The order of the low levels of HeH₃³⁺ (trans chain, R = 1.5 bohr)

Two electrons move in the continuum around fixed nuclei: H(1), He, H(2) and H(3) form a chain with bonds R, bond angles of 120° and a dihedral angle of 180°, where R = 1.5. In atomic units Ĥ = h₁ + h₂ + 1/r₁₂, with h = −∇²/2 − 1/r_H(1) − 2/r_He − 1/r_H(2) − 1/r_H(3). Energies omit the nuclear repulsion, 1/1.5 + 2·2/1.5 + 1/2.598 + 2/2.598 + 1/3.969 ≈ 4.740. The point group is Cs, with H(1) at (1.35, 1.30, 0), He at (0.60, 0, 0), H(2) at (−0.90, 0, 0) and H(3) at (−1.65, −1.30, 0). Levels are numbered 1¹A′, 2¹A′, … in each sector. How much of their order can be proved?

Bounds are rounded outwards (lower ones down, upper ones up). Gaps come from the printed numbers.

The states of h below −0.89 are counted by the eigenvalues above 1 of its Birman–Schwinger kernel. Expanding that in 1540 Sturmians, with a bound on the rest, shows that eigenvalue number 16 is at most 0.965, so there are only 15: 11×a′ + 4×a″. Gaussian orbitals |i⟩ approximate those, and 10×a′ + 4×a″ more allow for correlation. Bounds on their residuals prove h ≥ Σ eᵢ|i⟩⟨i| − 0.89(1 − P), where P projects on all 29. These are the main ones used below, with their radius about the centre of charge, their mean inverse distance from each kind of centre (which shows where they sit) and their e:

orbital | √⟨r²⟩ | ⟨1/r_H(1)⟩ | ⟨1/r_He⟩ | ⟨1/r_H(2)⟩ | ⟨1/r_H(3)⟩ | e
1a′ | 1.00 | 0.68 | 1.96 | 0.73 | 0.40 | −3.752
2a′ | 1.63 | 0.48 | 0.70 | 1.15 | 0.78 | −2.514
3a′ | 1.96 | 1.05 | 0.81 | 0.52 | 0.33 | −2.075
4a′ | 2.15 | 0.48 | 0.57 | 0.65 | 0.76 | −1.833
1a″ | 1.9 | 0.48 | 0.68 | 0.57 | 0.39 | −1.800
5a′ | 2.5 | 0.38 | 0.63 | 0.46 | 0.57 | −1.451

Without repulsion a configuration has its bare energy, the sum of its e. A state with an electron outside P is only known to lie above −3.752 − 0.89 = −4.642, a ceiling on every bound from these orbitals. Bazley's projection restores part of the repulsion: by Cauchy–Schwarz, 1/r₁₂ is at least the operator that is (Q r₁₂ Q)⁻¹ on a set Q of configurations and 0 elsewhere, so that replacement lowers every level. Here Q holds all 841 products, and the true Ĥ in the same space gives upper bounds (12 s). Each gap is relative to the level's distance below the one-electron ion at −3.750.

level | leading configuration (uncertified) | its bare energy | lower | upper | gap
1¹A′ | (1a′)² 92% | −3.752 − 3.752 = −7.504 | −6.481 | −6.417 | 2.4%
1³A′ | 1a′ 2a′ 97% | −3.752 − 2.514 = −6.266 | −5.742 | −5.732 | 0.50%
2¹A′ | 1a′ 2a′ 89% | −3.752 − 2.514 = −6.266 | −5.619 | −5.590 | 1.6%
2³A′ | 1a′ 3a′ 97% | −3.752 − 2.075 = −5.827 | −5.271 | −5.260 | 0.73%
3¹A′ | 1a′ 3a′ 88% | −3.752 − 2.075 = −5.827 | −5.145 | −5.106 | 2.9%
3³A′ | 1a′ 4a′ 95% | −3.752 − 1.833 = −5.585 | −5.104 | −5.094 | 0.74%
4¹A′ | 1a′ 4a′ 88% | −3.752 − 1.833 = −5.585 | −5.050 | −5.030 | 1.6%
1³A″ | 1a′ 1a″ 95% | −3.752 − 1.800 = −5.552 | −5.016 | −5.005 | 0.88%
1¹A″ | 1a′ 1a″ 89% | −3.752 − 1.800 = −5.552 | −4.954 | −4.934 | 1.7%
4³A′ | 1a′ 5a′ 96% | −3.752 − 1.451 = −5.203 | −4.763 | −4.743 | 2.0%
5¹A′ | 1a′ 5a′ 66% | −3.752 − 1.451 = −5.203 | −4.715 | −4.679 | 3.9%

The same calculation puts every other level at −4.661 or above, so exactly 6·1 + 5·3 = 21 states lie lower, counting each level's spin and spatial degeneracy. The proved order is 1¹A′ < 1³A′ < 2¹A′ < 2³A′ < 3¹A′ < 3³A′ < 4¹A′ < 1³A″ < 1¹A″ < 4³A′ < 5¹A′.

Separate Temple–Lehmann bounds with correlated Gaussians narrow 1¹A′ to [−6.423484, −6.423358], 1³A′ to [−5.733951, −5.733515] and 1³A″ to [−5.00909, −5.00751].

Where one configuration makes up at least half of both a triplet and a singlet of the same symmetry, the best of these enclosures test Hund's rule. The means are those of the pure configuration in each spin:

configuration | levels | ⟨r₁₂⟩ | ⟨1/r₁₂⟩ | singlet − triplet | lower level
1a′ 2a′ | 1³A′, 2¹A′ | 2.07, 1.79 | 0.557, 0.746 | [0.114515, 0.143951] | triplet
1a′ 3a′ | 2³A′, 3¹A′ | 1.96, 1.74 | 0.592, 0.793 | [0.115, 0.165] | triplet
1a′ 4a′ | 3³A′, 4¹A′ | 2.32, 2.21 | 0.509, 0.602 | [0.044, 0.074] | triplet
1a′ 1a″ | 1³A″, 1¹A″ | 2.02, 1.82 | 0.582, 0.711 | [0.05351, 0.07509] | triplet
1a′ 5a′ | 4³A′, 5¹A′ | 2.51, 2.46 | 0.474, 0.576 | [0.028, 0.084] | triplet